Eight quantum particles joined as the complete multipartite graph K(1, 2, 5): bounds from springs

Eight distinguishable particles of mass 1, except that numbers 4, 5, 6, 7 and 8 have mass 4, move in the three-dimensional continuum at zero total momentum. They are bonded along 12, 13, 14, 15, 16, 17, 18, 24, 25, 26, 27, 28, 34, 35, 36, 37, 38, and H = Σpᵢ²/2mᵢ + Σ_bonds v(r), with ħ = 1. Bound the ground-state energy E for v = √r and v = r⁴.

Bounds are rounded outwards (lower ones down, upper ones up), and the constants in their formulas in the safe direction. Percentages come from the printed numbers.

If the kinetic energy is at least Σap², with each p conjugate to its bond, then E is at least the sum of the lowest levels e(a) of ap² + v. The naive split divides each particle's 1/2m equally among its bonds. Any springs kr²/2 on the bonds give a split that wastes nothing: if their ground state has ⟨r²⟩ = (3/2)D on a bond, then a = kD²/2 and p = Σₗ⟨rₗ·r⟩pₗ/⟨r²⟩ (optimized Hall–Post). In the tables D, a and e are rounded down in turn, and sums count each bond of a row. For k = 1 the normal modes' z = ω² solve (4z − 3)⁴(4z − 23)(z − 6)(z − 8) = 0, and are 0.750, 0.750, 0.750, 0.750, 5.75, 6, 8, so Σω = ΣD ≈ 11.14.
bonds | naive a | D | a
12, 13 | 1/14 + 1/12 = 13/84 | 0.73445 | 0.26970
14, 15, 16, 17, 18 | 1/14 + 1/24 = 19/168 | 0.62650 | 0.19625
24, 25, 26, 27, 28, 34, 35, 36, 37, 38 | 1/12 + 1/24 = 1/8 | 0.65385 | 0.21375

For v = √r, scaling gives e(a) ≥ 1.83339 a^(1/5). The best springs obey k ∝ 1/D^(3/4), solved by iteration (0.08 s) and rounded.
bond | naive e | e at k = 1 | tuned k | D | a | e
12 (×2) | 1.262 | 1.41068 | 0.88 | 0.75490 | 0.25074 | 1.39027
14 (×5) | 1.185 | 1.32378 | 1 | 0.63533 | 0.20182 | 1.33121
24 (×10) | 1.209 | 1.34659 | 0.96 | 0.66803 | 0.21420 | 1.34715
Summing over bonds gives E ≥ 20.539 (naive), 22.90616 (k = 1) and 22.90809 (tuned k). Parabolas α + 0.35 kr²/2 that touch v lie above it, so envelope theory gives Σα + (3/2)Σω ≤ 14.549 + 16.378 × √0.35, and E ≤ 24.239. A Gaussian with variances sD has ⟨H⟩ ≤ 4.0945/s + 18.954 s^(1/4), so E ≤ 23.011 at s = 0.89. Write it as exp(−ρ²/4s). Any function of this hyperradius ρ sees at most −0.77991∇² + 8.9342 √ρ in 21 dimensions, the operator that reproduces those terms, so E ≤ 22.993.
Thus 22.90809 ≤ E ≤ 22.993. Relative to the best upper bound, the three splits fall short by 11%, 0.38% and 0.37%, and the envelope misses by 5.4%. Tuning the springs closes 2% of the gap left at k = 1.

For v = r⁴, scaling gives e(a) ≥ 3.79967 a^(2/3). The best springs obey k ∝ D, solved by iteration (0.08 s) and rounded.
bond | naive e | e at k = 1 | tuned k | D | a | e
12 (×2) | 1.095 | 1.58610 | 1 | 0.76464 | 0.29233 | 1.67363
14 (×5) | 0.888 | 1.28317 | 0.87 | 0.66184 | 0.19054 | 1.25816
24 (×10) | 0.949 | 1.35836 | 0.9 | 0.68748 | 0.21268 | 1.35382
Summing over bonds gives E ≥ 16.120 (naive), 23.17165 (k = 1) and 23.17626 (tuned k). Parabolas α + 2.76 kr²/2 that touch v lie below it, so envelope theory gives Σα + (3/2)Σω ≥ −6.611 + 15.893 × √2.76, and E ≥ 19.792. A Gaussian with variances sD has ⟨H⟩ ≤ 3.9734/s + 121.29 s², so E ≤ 23.469 at s = 0.254. Functions of its hyperradius see at most −0.75684∇² + 0.25112 ρ⁴ in 21 dimensions, so E ≤ 23.402.
Thus 23.17626 ≤ E ≤ 23.402. Relative to the best upper bound, the three splits fall short by 31%, 0.98% and 0.96%, and the envelope misses by 15%. Tuning the springs closes 2% of the gap left at k = 1.